A particle in a convex pentagon

The vertices are A(0, 0), B(3, 0), C(7, 2), D(7, 6) and E(0, 1). Bound the lowest eigenvalue λ of the continuum −∇² with hard walls.

Bounds are rounded outwards (lower ones down, upper ones up), and mean energies are rounded up. Gaps and errors come from the printed bounds.

Each side has a linear function d that vanishes on it, and a point's distance from it is d/|∇d|.

side | function | length | value at (5, 5/2) | length/distance
AB | d₁ = y | 3 | 5/2 | 6/5
BC | d₂ = 2y + 3 − x | 2√5 | 3 | 10/3
CD | d₃ = 7 − x | 4 | 2 | 2
DE | d₄ = 5x + 7 − 7y | √74 | 29/2 | 148/29
EA | d₅ = x | 1 | 5 | 1/5

The area is S = 20.5, the perimeter P = 21.0745, and the last column adds up to Q = 11.837. As 7d₂ + 3d₃ + 2d₄ = 56, the inradius is R ≤ 56/(7√5 + 3 + 2√74) ≤ 1.562. With j = 2.4048255… the first zero of J₀, the classical inequalities for convex regions give:

name | inequality | bound
Hersch | λ ≥ (π/2R)² | 1.011
Makai | λ ≥ (πP/4S)² | 0.6519
Faber–Krahn | λ ≥ πj²/S | 0.8862
Pólya–Szegő | λ ≤ j²Q/2S | 1.670
Pólya | λ ≤ (πP/2S)² | 2.608

Next, |∇ψ|² = (1/5)(∂xψ − 2∂yψ)² + (1/5)(2∂xψ + ∂yψ)². The longest chords in these directions are (28/19)×(1, −2) (between C and (105/19, 94/19)) and (7/2)×(2, 1) (between E and (7, 9/2)). On a chord t×v, the squared derivative along v costs at least π²/t², so λ ≥ π²(361/3920 + 4/245) ≥ 1.070.

Barta's bound is the infimum of −∇²φ/φ for a positive φ. With φ = d₁^0.1 d₂^0.8 d₃^0.5 d₄ that ratio is

0.09/d₁² + 0.8/d₂² + 0.25/d₃² − 0.32/(d₁d₂) + 1.4/(d₁d₄) − 0.8/(d₂d₃) + 30.4/(d₂d₄) + 5/(d₃d₄).

Exact Bernstein coefficients on 23 triangles show it to be at least 0.896. At (5.1, 2.6), where d = (2.6, 3.1, 1.9, 14.3, 5.1), it is 0.8977. This bound is below Hersch's.

Crouzeix–Raviart elements prove λ₂ ≥ 2.12, so Temple's bound is mean − variance/(2.12 − mean). The trial states are d₁d₂d₃d₄d₅ times a polynomial. The mean energy and variance below belong to the polynomial that is best for Temple, and Rayleigh's upper bound has its own.

degree | terms | mean | variance | Temple | Rayleigh | gap/Rayleigh | time
0 | 1 | 1.792 | 2.64 | no bound | 1.792 | – | 9 ms
1 | 3 | 1.461 | 0.414 | 0.832 | 1.449 | 43% | 9 ms
2 | 6 | 1.445 | 0.2223 | 1.115 | 1.418 | 21% | 10 ms
4 | 15 | 1.5045 | 0.110 | 1.325 | 1.413 | 6.2% | 20 ms
6 | 28 | 1.506 | 0.0917 | 1.356 | 1.411 | 3.9% | 30 ms
8 | 45 | 1.5062 | 0.0795 | 1.376 | 1.40953 | 2.4% | 50 ms

Lehmann–Goerisch with 611 quintic finite-element functions gives 1.408890 ≤ λ ≤ 1.408891. Measured from the latter, Temple's error at degree 8 is about 51 times Rayleigh's. At B, with 153.4°, ψ grows as r^1.17, but these polynomials as r².